A lower bound from overlapping impurity models for a C₁₂H₁₀ dication with one pentagon and one hexagon in the Hubbard model

The neutral parent is C₁₂H₁₀, with the SMILES C=C1C=C2C(=CC=CC2=C)C1=C. Its 12 carbons, numbered in that order, have one π orbital each, and the 13 bonds are 1–2–…–10, 11–12, 2–11, 4–9 and 5–11. The Hamiltonian is H = −t Σ hᵢⱼ + U Σ nᵢ↑nᵢ↓, where hᵢⱼ = Σσ (c†ᵢσ cⱼσ + h.c.) hops along a bond. Here t = 1 and U = 3, so energies are in units of t.

We bound E₀, the lowest energy of this finite lattice model with 10 π electrons, by writing H as small impurity models plus free electrons.

Bounds are rounded outwards (lower ones down, upper ones up). Gaps and their percentages come from the printed numbers.

The Hückel levels are −2.451, −1.807, −1.386, −1, −0.832, −0.205, 0.225, 0.544, 1.219, 1.384, 2.023 and 2.287, so 10 free electrons close a shell below a gap of 0.627. The best determinant found, which breaks spin symmetry with |n↑ − n↓| up to 0.67, gives −8.867 and a Lanczos vector of spin 0 over 627,264 determinants gives E₀ ≤ −10.226. The difference, 1.359, serves as the correlation energy.

Let P be the spin-summed density matrix of free electrons at a temperature τ. For τ = 0.7, the best of seven tried for single atoms, the chemical potential is −0.46 and the occupations, each rounded from its full value, are 1.89, 1.75, 1.58, 1.37, 1.26, 0.82, 0.55, 0.39, 0.17, 0.13, 0.06 and 0.04. In P, atom i is tied to just one other orbital, its bath fᵢ ∝ Σ Pᵢⱼcⱼ over j ≠ i. Since 3n↑n↓ = 1.5(n − 1)² + 1.5(n − 1), we take from H, for each atom, the two-orbital piece 1.5(nᵢ − 1)² − vΣσ(c†ᵢσfᵢσ + h.c.) + a(nᵢ − 1) + b(Σσ f†ᵢσfᵢσ − 1), with fᵢ normalized. What remains has no interaction, and the lowest energies of all the parts add up to a lower bound, although the fᵢ overlap. A piece's lowest energy is taken over all electron numbers. Below, fᵢ is row i of 100P, rounded and without its smallest entries; v, a and b are tuned; and the slack is the piece's mean in the trial state less its bound.

atom | fᵢ ∝ | v | a | b | energy ≥ | slack
1 | 49c₂ + 7c₃ − 5c₄ − 5c₅ + 5c₁₁ − 5c₁₂ | 0.4 | 1.14 | 0.22 | −0.4294 | 0.068
2 | 49c₁ + 44c₃ + 39c₁₁ + 5c₁₂ − 4c₆ − 4c₉ | 0.72 | 0.97 | 0.53 | −0.8958 | 0.097
3 | 44c₂ + 44c₄ + 7c₁ + 5c₉ − 5c₁₂ − 4c₆ − 4c₁₀ − 3c₈ − 2c₇ | 0.52 | 1.17 | 0.33 | −0.6159 | 0.106
4 | 44c₃ + 41c₅ + 41c₉ − 8c₇ − 5c₁ + 5c₁₀ − 5c₁₂ + 4c₆ + 3c₈ | 0.64 | 1.08 | 0.44 | −0.7811 | 0.117
5 | 45c₆ + 41c₄ + 40c₁₁ − 8c₈ + 6c₁₂ − 5c₁ + 4c₇ + 3c₉ − 3c₁₀ | 0.65 | 1.02 | 0.45 | −0.7877 | 0.104
6 | 48c₇ + 45c₅ − 8c₉ + 5c₈ + 5c₁₁ − 4c₂ − 4c₃ + 4c₄ − 4c₁₂ − 3c₁₀ | 0.55 | 1.1 | 0.35 | −0.6434 | 0.075
7 | 48c₆ + 48c₈ − 8c₄ + 4c₅ + 4c₉ − 4c₁₀ − 3c₁₁ − 2c₃ | 0.58 | 1.09 | 0.38 | −0.6876 | 0.086
8 | 48c₇ + 44c₉ − 8c₅ + 6c₁₀ + 5c₆ − 3c₃ + 3c₄ | 0.56 | 1.09 | 0.36 | −0.6569 | 0.092
9 | 48c₁₀ + 44c₈ + 41c₄ − 8c₆ + 5c₃ − 4c₂ + 4c₇ + 3c₅ − 3c₁₁ | 0.7 | 0.9 | 0.46 | −0.8603 | 0.091
10 | 48c₉ + 6c₈ + 5c₄ − 4c₃ − 4c₇ − 3c₅ − 3c₆ | 0.41 | 1.23 | 0.24 | −0.4679 | 0.075
11 | 49c₁₂ + 40c₅ + 39c₂ + 5c₁ + 5c₆ − 3c₇ − 3c₉ | 0.75 | 1.09 | 0.55 | −0.9607 | 0.120
12 | 49c₁₁ + 6c₅ − 5c₁ + 5c₂ − 5c₃ − 5c₄ − 4c₆ | 0.37 | 1.18 | 0.2 | −0.3947 | 0.073

The 12 pieces add up to at least −8.1814. H's one-body matrix less theirs has eigenvalues e = −2.588, −1.972, −1.655, −1.403, −1.400, −1.397, −1.393, −1.379, −1.362, −1.299, −1.026 and −0.695, and the remainder is Σ e(n − 1) over those orbitals, plus (U/2)(10 − 12) = −3. With 10 electrons Σ e(n − 1) is at least −0.467, so E₀ ≥ −3 − 0.467 − 8.1814 = −11.6484. The 12 pieces' slacks add up to 1.104, which is 78% of the 1.4224 between this and the upper bound. The pieces take so much hopping that the gap at the Fermi level shrinks from 0.627 to almost nothing in the remainder.

With P unrounded, τ sets how far the baths reach. A piece can also be a bond with its baths (orthogonalized to it and each other), any one-body terms and tuned shares of U. Each bound is found and verified in about 0.2 s for atoms and 1.0 s for bonds, and gaps are shares of the correlation energy.

τ | neighbours' share of Σ Pᵢⱼ², i ≠ j | E₀ ≥ from 12 atoms | gap | E₀ ≥ from 13 bonds | gap
0.1 | 80% | −12.481 | 166% | −11.018 | 58%
0.2 | 85% | −12.072 | 136% | −10.972 | 55%
0.3 | 90% | −11.783 | 115% | −10.904 | 50%
0.5 | 95% | −11.601 | 101% | −10.834 | 45%
0.7 | 97% | −11.595 | 101% | −10.839 | 45%
1 | 99% | −11.680 | 107% | −10.865 | 47%
2 | 99.7% | −11.861 | 120% | −10.968 | 55%

Without baths, the bounds and gaps are −14.954 (348%) for atoms, −13.187 (218%) for bonds, −12.010 (131%) for triples and −11.205 (72%) for connected sets of four. At best, −10.834 ≤ E₀ ≤ −10.226. At other U, the best of those temperatures give:

U | best determinant | E₀ ≤ | τ | E₀ ≥ from atoms | gap | τ | E₀ ≥ from bonds | gap
0.5 | −13.8751 | −13.9226 | 0.1 | −14.0355 | 238% | 0.1 | −13.9540 | 66%
1 | −12.805 | −12.996 | 0.2 | −13.336 | 178% | 0.1 | −13.112 | 61%
2 | −10.690 | −11.438 | 0.3 | −12.314 | 117% | 0.3 | −11.809 | 50%
4 | −7.535 | −9.294 | 0.7 | −11.078 | 101% | 0.7 | −10.105 | 46%
8 | −5.324 | −7.224 | 1 | −10.060 | 149% | 1 | −8.490 | 67%